A Lovász matrix for six Majorana fermions with five couplings

The γᵢ are Hermitian, with γᵢγⱼ + γⱼγᵢ = 2δᵢⱼ, and act on 8 states, of both fermion parities. A string is a Hermitian product such as iγ₁γ₂, and squares to 1. Enclose the lowest eigenvalue E₀ of
  (a) H = −iγ₁γ₃ − iγ₄γ₆ + 2iγ₅γ₆ + γ₁γ₂γ₄γ₆ − γ₂γ₃γ₅γ₆
  (b) H = −iγ₁γ₃ + 3iγ₄γ₆ + 2iγ₅γ₆ + γ₁γ₂γ₄γ₆ + 3γ₂γ₃γ₅γ₆

Bounds are rounded outwards (lower ones down, upper ones up). Percentages come from the rounded numbers as printed.

(a) These terms anticommute:
  iγ₁γ₃ with γ₁γ₂γ₄γ₆, γ₂γ₃γ₅γ₆
  iγ₄γ₆ with iγ₅γ₆, γ₂γ₃γ₅γ₆
  iγ₅γ₆ with γ₁γ₂γ₄γ₆
On any set of mutually anticommuting strings P, Σ⟨P⟩² ≤ 1, because the operator Σ⟨P⟩P has the mean Σ⟨P⟩² and squares to that same number. These inequalities can be added with weights. The weighted sets
  1 × {iγ₄γ₆, iγ₅γ₆}
  1 × {iγ₅γ₆, γ₁γ₂γ₄γ₆}
  1 × {iγ₁γ₃, γ₂γ₃γ₅γ₆}
add up to ⟨iγ₁γ₃⟩² + ⟨iγ₄γ₆⟩² + 2⟨iγ₅γ₆⟩² + ⟨γ₁γ₂γ₄γ₆⟩² + ⟨γ₂γ₃γ₅γ₆⟩² ≤ 3. By Cauchy–Schwarz, with each squared coupling divided by its coefficient in that sum,
  ⟨H⟩² ≤ 3·(1 + 1 + 4/2 + 1 + 1) = 18,
so E₀ ≥ −3√2 ≥ −4.2427.

The strings iγ₄γ₆, iγ₅γ₆, γ₁γ₂γ₄γ₆, iγ₁γ₃, γ₂γ₃γ₅γ₆ form an odd cycle in which only neighbours anticommute, so such sets need not be optimal. Write H = Σ hₖPₖ, in the order of H's terms. For a real symmetric N ⪰ 0, the operator Σ NₖₗPₖPₗ is a sum of squares, and the entries of anticommuting pairs drop out of it. With Nₖₗ = −5hₖhₗ for commuting pairs, take N =
  [9, −5, 10, −1, 6]
  [−5, 7, −3, 5, 1]
  [10, −3, 13, 2, 10]
  [−1, 5, 2, 6, 5]
  [6, 1, 10, 5, 10]
It is positive semidefinite, since
  xᵀNx = (1/6)(−x₁ + 5x₂ + 2x₃ + 6x₄ + 5x₅)² + (1/102)(−25x₁ + 17x₂ − 28x₃ − 19x₅)² + (1/663)(37x₁ + 53x₃ + 39x₅)² + (1/39)(5x₁ + 4x₃)².
All cross terms cancel in 5H² + Σ NₖₗPₖPₗ = 5·8 + 45. So H² ≤ 17 and E₀ ≥ −√17 ≥ −4.1232.

For an upper bound, start from the uniform mixture with iγ₁γ₃ = 1, iγ₅γ₆ = −1. With c = cos θ and s = sin θ, U = exp(iθG/2) has U†PU = cP + i·sPG if P anticommutes with G. Apply U in turn for
  G = γ₁γ₂γ₅γ₆, c₁ = 21/29, s₁ = 20/29
  G = iγ₄γ₅, c₂ = 12/13, s₂ = 5/13
  G = γ₁γ₂γ₄γ₅, c₃ = 24/25, s₃ = −7/25
Only products of the fixed strings have nonzero means in the starting state, so ⟨iγ₁γ₃⟩ = c₁c₃ = 504/725, ⟨iγ₄γ₆⟩ = s₂c₃ = 24/65, ⟨iγ₅γ₆⟩ = −c₂c₃ = −288/325, ⟨γ₁γ₂γ₄γ₆⟩ = c₂s₃ = −84/325, ⟨γ₂γ₃γ₅γ₆⟩ = s₁c₂ = 240/377. This gives ⟨H⟩ = −504/725 − 24/65 + 2·(−288/325) − 84/325 − 240/377 ≤ −3.7317.

Hence −4.1232 ≤ E₀ ≤ −3.7317, a gap of 10% of the trial energy's depth below the spectrum's mean (at 0). Numerically (uncertified) E₀ ≈ −3.8253, so the lower bound has 76% of the slack.

(b) The weighted sets
  1 × {iγ₄γ₆, iγ₅γ₆}
  1 × {iγ₅γ₆, γ₁γ₂γ₄γ₆}
  1 × {iγ₁γ₃, γ₂γ₃γ₅γ₆}
  2 × {iγ₄γ₆, γ₂γ₃γ₅γ₆}
add up to ⟨iγ₁γ₃⟩² + 3⟨iγ₄γ₆⟩² + 2⟨iγ₅γ₆⟩² + ⟨γ₁γ₂γ₄γ₆⟩² + 3⟨γ₂γ₃γ₅γ₆⟩² ≤ 5. By Cauchy–Schwarz,
  ⟨H⟩² ≤ 5·(1 + 9/3 + 4/2 + 1 + 9/3) = 50,
so E₀ ≥ −5√2 ≥ −7.0711.

With Nₖₗ = −3hₖhₗ for commuting pairs, take N =
  [9, 9, 6, −4, −4]
  [9, 13, 0, −9, 3]
  [6, 0, 18, 7, −18]
  [−4, −9, 7, 9, −9]
  [−4, 3, −18, −9, 19]
It is positive semidefinite, since
  xᵀNx = (1/13)(9x₁ + 13x₂ − 9x₄ + 3x₅)² + (1/18)(6x₁ + 18x₃ + 7x₄ − 18x₅)² + (1/52)(−x₁ + x₄ + 4x₅)² + (1/36)(−3x₁ + x₄)² + (1/2)x₁².
All cross terms cancel in 3H² + Σ NₖₗPₖPₗ = 3·24 + 68. So H² ≤ 140/3 and E₀ ≥ −6.8314.

For an upper bound, start from the uniform mixture with iγ₂γ₃ = iγ₅γ₆ = −1. Apply U in turn for
  G = iγ₄γ₅, c₁ = 15/17, s₁ = −8/17
  G = γ₁γ₂γ₄γ₅, c₂ = 24/25, s₂ = −7/25
  G = γ₁γ₂γ₅γ₆, c₃ = 40/41, s₃ = 9/41
Then ⟨iγ₁γ₃⟩ = c₁s₃ = 135/697, ⟨iγ₄γ₆⟩ = s₁c₂c₃ = −1536/3485, ⟨iγ₅γ₆⟩ = −c₁c₂ = −72/85, ⟨γ₁γ₂γ₄γ₆⟩ = c₁s₂c₃ = −168/697, ⟨γ₂γ₃γ₅γ₆⟩ = −c₁c₃ = −600/697. This gives ⟨H⟩ = −135/697 + 3·(−1536/3485) + 2·(−72/85) − 168/697 + 3·(−600/697) ≤ −6.0335.

Hence −6.8314 ≤ E₀ ≤ −6.0335, a gap of 13% of the trial energy's depth below the spectrum's mean (at 0). Numerically E₀ ≈ −6.3538, so the lower bound has 60% of the slack.